Grand potential of free fermions on the sodalite net at T = 1/4

The infinite sodalite net has sites A to F in each cell (r₁,r₂,r₃). The bonds are A–B, A–C, A–D(1,0,0), A–E(0,0,−1), B–C(0,1,0), B–D, B–F(0,0,−1), C–E, C–F(1,0,0), D–E(0,1,0), D–F, E–F and their translates, where a bare letter means cell 0. Spinless fermions hop with the one-particle matrix h, whose elements are −1 on every bond, at zero chemical potential. With Boltzmann's constant 1, bound W = −T ln 2 − Ω, where Ω is the grand potential per site.

Bounds are rounded outwards (lower ones down, upper ones up), and the gaps between them come from the printed numbers.

Over h's eigenvalues ε, Ω = ⟨ε⟩/2 − T⟨ln 2cosh(ε/2T)⟩. So W is the mean of g(x) = (1/4) ln cosh(2√x) over the spectrum of x = h². As a sum of T ln(1 + x/ν²) over Matsubara frequencies ν, g has derivatives of alternating sign. The largest absolute row sum of h is 4, so x ≤ 16.

Summing the squares in a row of hᵏ gives the diagonal of h²ᵏ.
h²: 4×1² = 4; h⁴: 4² + 2×2² + 8×1² = 32; h⁶: 4×8² + 12×2² + 8×1² = 312; h⁸: 32² + 2×20² + 8×13² + 2×4² + 16×3² + 8×2² + 8×1² = 3392.

For k = 0, 1, …, the moments mₖ = ⟨xᵏ⟩ begin 1, 4, 32, 312, 3392, 39584, 485848, 6193184. The means of (16 − x)xᵏ begin 12, 32, 200, 1600, 14688, 147496.

A Gauss, Radau or Lobatto rule replaces the spectrum by a few weighted nodes with the same moments up to order K, fixing none, one or both ends of x's range as nodes. The others are the roots of a polynomial that is orthogonal under the weight which vanishes at those ends. The rule integrates a Hermite interpolant of g, whose remainder has one sign, so rules with a node at 0 give lower bounds and the others upper bounds.
K = 1: Lobatto gives (3/4) g(0) + (1/4) g(16), so W ≥ 0.456.
   Gauss gives g(4), so W ≤ 0.827.
K = 2: Radau gives (1/2) g(0) + (1/2) g(8), so W ≥ 0.620.
   Radau gives (9/10) g(8/3) + (1/10) g(16) ≈ 0.579 + 0.183, so W ≤ 0.762.
K = 3: Lobatto gives (43/100) g(0) + (512/975) g(25/4) + (7/156) g(16) ≈ 0 + 0.565 + 0.082, so W ≥ 0.647.
   Gauss, from the roots of 2x² − 23x + 28, gives 0.7004 g((23 − √305)/4) + 0.2996 g((23 + √305)/4) ≈ 0.292 + 0.425, so W ≤ 0.717.
K = 4: Radau, from the roots of x² − 16x + 50, gives (9/25) g(0) + 0.4697 g(8 − √14) + 0.1703 g(8 + √14) ≈ 0 + 0.403 + 0.262, so W ≥ 0.665.
   Radau, from the roots of 43x² − 400x + 350, gives 0.6152 g(0.9778) + 0.3594 g(8.325) + (63/2479) g(16) ≈ 0.2005 + 0.4562 + 0.0464, so W ≤ 0.704.
K = 5: Lobatto, from the roots of 175x² − 2344x + 5900, gives 0.3262 g(0) + 0.4272 g(3.360) + 0.2315 g(10.03) + 0.01512 g(16) ≈ 0 + 0.3176 + 0.3265 + 0.0276, so W ≥ 0.671.
   Gauss, from the roots of 21x³ − 412x² + 1924x − 1064, gives 0.5247 g(0.6371) + 0.3677 g(6.242) + 0.1076 g(12.74) ≈ 0.124 + 0.396 + 0.173, so W ≤ 0.693.
K = 6: Radau, from the roots of 266x³ − 6447x² + 44024x − 74894, gives 0.2952 g(0) + 0.3737 g(2.559) + 0.2653 g(8.109) + 0.06575 g(13.57) ≈ 0 + 0.2343 + 0.3318 + 0.1097, so W ≥ 0.675.
   Radau, from the roots of 2566x³ − 42797x² + 164904x − 68594, gives 0.47237 g(0.4722) + 0.35514 g(5.095) + 0.162083 g(11.1112) + 0.010409 g(16) ≈ 0.0878 + 0.3393 + 0.2421 + 0.0190, so W ≤ 0.689.

Gaps are relative to the last row's midpoint, W ≈ 0.681, and some odd K are skipped.
K | W ≥ | W ≤ | gap/W
6 | 0.675 | 0.689 | 2.1%
7 | 0.6774 | 0.6846 | 1.1%
8 | 0.6788 | 0.6832 | 0.65%
10 | 0.6801 | 0.6819 | 0.26%
12 | 0.68060 | 0.68124 | 0.094%
14 | 0.68077 | 0.68103 | 0.038%
These rules and 14 exact moments took 0.9 s. The high-temperature series begins 2 − 32/3 + 1664/15 − 461312/315 ≈ −1362, with growing terms. At K = 8, knowing only x ≤ 32 gives W ≤ 0.6841, and having no ceiling W ≤ 0.6846, which multiply the gap by 1.2 and 1.3.

Now reverse the hopping's sign on the A–D(1,0,0) and B–F(0,0,−1) bonds.
At A and F, h²: 4×1² = 4; h⁴: 4² + 8×1² = 24; h⁶: 4×6² + 6×2² + 8×1² = 176.
At B, C, D and E, h²: 4×1² = 4; h⁴: 4² + 2² + 8×1² = 28; h⁶: 2×8² + 2×6² + 4×2² + 8×1² = 224.
The moments become 1, 4, 80/3, 208, 5248/3, 45952/3, …, first differing at m₂. With the same K for both models, it takes K = 4 to prove that this lowers Ω, by W ≥ 0.713 against the old bound, W ≤ 0.704.